Ground-state phase diagram of the Ising model on the ABC-stacked kagome lattice

The infinite ABC-stacked kagome lattice has sites (3,0,0), (1,1,0), (0,1,1), repeated with periods (2,0,1), (0,2,−1) and (−2,2,1), with metric R² = x² + xy + y² + 4z². Each site has a spin σ = ±1, and H = Σ J σᵢσⱼ, counting each pair once, with couplings labelled by symmetry class.

class | R² | example | pairs per site
1 | 3 | (3,0,0) to (1,1,0) | 2
2 | 5 | (1,1,0) to (0,1,1) | 2
3 | 8 | (−2,1,0) to (0,1,1) | 2
3′ | 8 | (0,3,0) to (0,1,1) | 1

Bound the ground-state energy per site, E₀, for all real J₁, J₂, J₃ and J₃′.

With spatial averages C = ⟨σᵢσⱼ⟩, the energy per site is E = 2J₁C₁ + 2J₂C₂ + 2J₃C₃ + J₃′C₃′. An inequality that holds in every state of a small cluster can be averaged over all the cluster's symmetry images. That makes it a linear constraint on these moments in any configuration, periodic or not. Below, a, b, c, … are the values on a cluster's sites, in order, and brackets give the classes of their pairs.

On the right triangle a (1,1,0), b (0,3,0), c (0,1,1) [ab in class 1; ac in 2; bc in 3′], ⟨(b+c−a)²⟩ = 3 − 2C₁ − 2C₂ + 2C₃′ ≥ 1, as the sum is odd, so L₁ = 1 − C₁ − C₂ + C₃′ ≥ 0.
On the right triangle a (2,−1,0), b (1,1,0), c (0,1,1) [ab in 1; bc in 2; ac in 3], (a−b+c)² ≥ 1 gives L₂ = 1 − C₁ − C₂ + C₃ ≥ 0.
On the sites of L₂, (b+c−a)² ≥ 1 gives L₃ = 1 − C₁ + C₂ − C₃ ≥ 0.
On the sites of L₁, (a−b+c)² ≥ 1 gives L₄ = 1 − C₁ + C₂ − C₃′ ≥ 0.
On (1,1,0), (0,1,1), (1,2,1) [bc in 1; ab, ac in 2], (b+c−a)² ≥ 1 gives L₅ = 1 + C₁ − 2C₂ ≥ 0.
On the sites of L₂, (a+b−c)² ≥ 1 gives L₆ = 1 + C₁ − C₂ − C₃ ≥ 0.
On the sites of L₂, (a+b+c)² ≥ 1 gives L₇ = 1 + C₁ + C₂ + C₃ ≥ 0.
On the sites of L₅, (a+b+c)² ≥ 1 gives L₈ = 1 + C₁ + 2C₂ ≥ 0.
On (2,−1,0), (3,0,0), (1,1,0) [all pairs in class 1], (a+b+c)² ≥ 1 gives L₉ = 1 + 3C₁ ≥ 0.
On a (1,1,0), b (−1,2,0), c (0,3,0), d (0,1,1), e (1,2,1) [ab, ac, bc, de in 1; ad, ae, bd, ce in 2; be, cd in 3′], ⟨(a+b+c−d−e)²⟩ = 5 + 8C₁ − 8C₂ − 4C₃′ ≥ 1, so L₁₀ = 1 + 2C₁ − 2C₂ − C₃′ ≥ 0.
On the sites of L₁₀, ⟨(a+b+c+d+e)²⟩ = 5 + 8C₁ + 8C₂ + 4C₃′ ≥ 1, so L₁₁ = 1 + 2C₁ + 2C₂ + C₃′ ≥ 0.

These enclose a polytope with 12 vertices. As E is linear, its least value at a vertex bounds E₀ from below.

vertex | k with Lₖ = 0 | C₁ | C₂ | C₃ | C₃′ | E
I | 1, 2, 3, 4, 5, 6, 10 | 1 | 1 | 1 | 1 | 2J₁ + 2J₂ + 2J₃ + J₃′
II | 3, 4, 6, 8, 9, 10 | −1/3 | −1/3 | 1 | 1 | (6J₃ + 3J₃′ − 2J₁ − 2J₂)/3
III | 1, 2, 3, 4, 7, 8, 11 | 1 | −1 | −1 | −1 | 2J₁ − 2J₂ − 2J₃ − J₃′
IV | 5, 6, 9, 10 | −1/3 | 1/3 | 1/3 | −1/3 | (2J₂ + 2J₃ − 2J₁ − J₃′)/3
V | 1, 2, 5, 7, 9, 11 | −1/3 | 1/3 | −1 | −1 | (2J₂ − 2J₁ − 6J₃ − 3J₃′)/3
VI | 3, 6, 8, 9, 11 | −1/3 | −1/3 | 1 | 1/3 | (6J₃ + J₃′ − 2J₁ − 2J₂)/3
VII | 2, 4, 7, 10 | 0 | 0 | −1 | 1 | J₃′ − 2J₃
VIII | 1, 5, 6, 9, 11 | −1/3 | 1/3 | 1/3 | −1 | (2J₂ + 2J₃ − 2J₁ − 3J₃′)/3
IX | 2, 5, 7, 9, 10 | −1/3 | 1/3 | −1 | −1/3 | (2J₂ − 2J₁ − 6J₃ − J₃′)/3
X | 4, 7, 8, 9, 10 | −1/3 | −1/3 | −1/3 | 1 | (3J₃′ − 2J₁ − 2J₂ − 2J₃)/3
XI | 7, 8, 9, 11 | −1/3 | −1/3 | −1/3 | 1/3 | (J₃′ − 2J₁ − 2J₂ − 2J₃)/3
XII | 1, 3, 6, 11 | 0 | 0 | 1 | −1 | 2J₃ − J₃′

Periodic structures realize these:
I: σ = +1 everywhere.
II: σ = −1 only where x + y ≡ 0 mod 2 (3-site cell).
III: σ = −1 only where z ≡ 0 mod 2 (6-site cell).
IV: σ = +1 only where y ≡ 1 mod 4 (6-site cell).
V: σ = −1 only where y + z ≡ 0 mod 2 (6-site cell).
VI: σ = −1 only at (3,0,0), (0,1,1), (1,0,2), with periods (2,0,1), (−2,2,1), (0,4,−2) (6-site cell).
VII: σ = −1 only at (1,1,0), (−1,2,0), (0,3,0), (3,3,0), (0,1,1), (1,2,1), with periods (4,0,−1), (4,−4,1), (0,4,1) (12-site cell).
VIII: σ = −1 only at (1,1,0), (0,1,1), (1,2,1), (1,0,2), (1,1,3), (0,1,4), with periods (−2,4,0), (2,0,−2), (4,0,2) (12-site cell).
IX: σ = −1 only at (1,1,0), (−1,0,1), (0,1,1), (1,0,2), (1,3,2), (0,3,3), with periods (−2,4,0), (2,0,−2), (4,0,2) (12-site cell).
X: σ = −1 only at (1,1,0), (1,−1,1), (−1,0,1), (1,0,2), (0,3,3), (0,1,4), with periods (−2,4,0), (2,0,−2), (4,0,2) (12-site cell).
XI: σ = −1 only at (1,−2,0), (1,1,0), (1,−1,1), (1,0,2), (0,3,3), (0,1,4), with periods (−2,4,0), (2,0,−2), (4,0,2) (12-site cell).
XII: σ = −1 only at (2,−1,0), (3,0,0), (1,1,0), (3,3,0), (3,−2,1), (1,−1,1), (0,1,1), (3,1,1), (1,2,1), (1,0,2), (2,1,2), (0,3,3), with periods (4,0,2), (0,4,−2), (−4,4,2) (24-site cell).

As all 12 are realized, the bound is always exact. A realized vertex is a ground state wherever no adjacent vertex (in brackets) is lower, for example:
X: J₃ ≥ 0 (II), 4J₁ ≥ 2J₂ + 2J₃ + 3J₃′ (III), J₁ + J₂ ≥ 2J₃ (VII), J₂ ≥ J₃ + J₃′ (IX), J₃′ ≤ 0 (XI).
XI: 2J₁ ≥ J₂ + J₃ + J₃′ (III), J₂ ≥ J₃ + J₃′ (V), J₃ ≥ 0 (VI), J₃′ ≥ 0 (X).
XII: J₁ + J₂ + J₃′ ≥ 0 (I), J₁ ≥ J₂ + 2J₃ (III), 2J₃′ ≥ J₁ + J₂ (VI), J₂ ≥ J₁ + 2J₃ (VIII).

The last table starts from the box in which each moment has its own range, and admits the Lₖ by cluster size. It counts the region's vertices and those that a structure realizes. The searches whose results were kept took 0.5 s.

inequalities | vertices | realized | relative volume
none | 16 | 2 | 9.82
up to 3 sites | 12 | 8 | 1.30
up to 5 sites | 12 | 12 | 1.00